Four electrons on a sphere around a monopole

Four electrons move on a continuous sphere of radius R = 0.2 bohr, pierced evenly by three flux quanta (all Landau levels, no Zeeman term). In units of R and ħ²/mR², and with kinetic momenta π, H = Σ½πᵢ² + ΣV over six pairs, with V = 0.2/r along the chord r. E is the lowest level with S = 0, L = 0.

Bounds are rounded outwards (lower ones down, upper ones up). Gaps come from the printed numbers.

Shells l = 3/2, 5/2, 7/2, 9/2, … have energies 0.75, 3.25, 6.75, 11.25, … This symmetry first occurs in the configuration (3/2)⁴, and has 1, 1, 4, 1, 1, 3, 2, … multiplets at kinetic energies 3, 5.5, 8, 9, 10.5, 11.5, 13, … So r ≤ 2 gives E ≥ 3 + 6 × 0.1 = 3.6.

In Legendre polynomials 1/r = ΣPₖ and r = 4/3 − (4/5)P₁ − (4/21)P₂ − (4/45)P₃ − … By exchange symmetry and angular momentum J, that state and the first of some other symmetries have these numbers of pairs.
pair | J | ⟨1/r⟩ = ⟨P₀⟩ + ⟨P₁⟩ + … | ⟨r⟩ | S = 0, L = 0 | S = 2, L = 0 | S = 1, L = 1 | S = 1, L = 2
(3/2)², antisymmetric | 0 | 1 − 3/5 + 1/5 − 1/35 = 4/7 | 16/9 | 5/2 | 1 | 1/2 | 1
(3/2)², antisymmetric | 2 | 1 − 3/25 − 3/25 − 1/175 = 132/175 | 2288/1575 | 1/2 | 5 | 7/2 | 3
(3/2)², symmetric | 1 | 1 − 11/25 + 1/25 + 3/175 = 108/175 | 176/105 | 9/10 | 0 | 13/10 | 3/5
(3/2)², symmetric | 3 | 1 + 9/25 + 1/25 + 1/1225 = 1716/1225 | 2288/2205 | 21/10 | 0 | 7/10 | 7/5
For S = 0, L = 0, first order is 3 + 0.2 × (1.4286 + 0.3771 + 0.5554 + 2.9417), so E ≤ 4.061. Bazley's V ≥ Π(ΠV⁻¹Π)⁻¹Π, with Π projecting on this configuration, puts 1/⟨r⟩ for ⟨1/r⟩, giving 3 + 0.2 × (1.4063 + 0.3442 + 0.5369 + 2.0238) ≈ 3.862. The untouched levels start at 5.5, so E ≥ 3.862.

Projecting V + c on all products under a kinetic cut leaves the others above cut − 6c. For example 1/(V + 3.2) ≈ 0.295 − 0.0149P₁ − 0.0131P₂ − 0.0118P₃ − … Against Rayleigh–Ritz there, relative to the Coulomb shift 1.05:
cut | multiplets | c | lower | upper | gap | time
8 | 2 | 0.6 | 3.976 | 4.055 | 7.5% | 30 ms
13 | 11 | 1.4 | 4.007 | 4.047 | 3.8% | 0.14 s
17.5 | 25 | 2.2 | 4.016 | 4.046 | 2.9% | 0.34 s
23.5 | 52 | 3.2 | 4.022 | 4.046 | 2.3% | 2.1 s
At the last cut c = 0 would give 3.987. Altogether 4.022 ≤ E ≤ 4.046. In the trial state's main configurations, the projected (and trial) state has weight 0.997 (0.996) in (3/2)⁴ and 0.002 (0.002) in (3/2)³(5/2), and its pairs average P₁ ≈ −0.203 (−0.204), P₂ ≈ 0.079 (0.077) and P₃ ≈ −0.013 (−0.014).

The same method encloses those other symmetries' lowest levels.
symmetry | first in | first order | lowest level | against E
S = 2, L = 0 | (3/2)⁴ | 3 + 0.2 × (0.5714 + 3.7714) ≈ 3.869 | [3.86663, 3.86716] | 0.15484 to 0.17937 below
S = 1, L = 1 | (3/2)⁴ | 3 + 0.2 × (0.2857 + 2.6400 + 0.8023 + 0.9806) ≈ 3.942 | [3.923, 3.935] | 0.087 to 0.123 below
S = 1, L = 2 | (3/2)⁴ | 3 + 0.2 × (0.5714 + 2.2629 + 0.3703 + 1.9611) ≈ 4.033 | [4.001, 4.021] | 0.001 to 0.045 below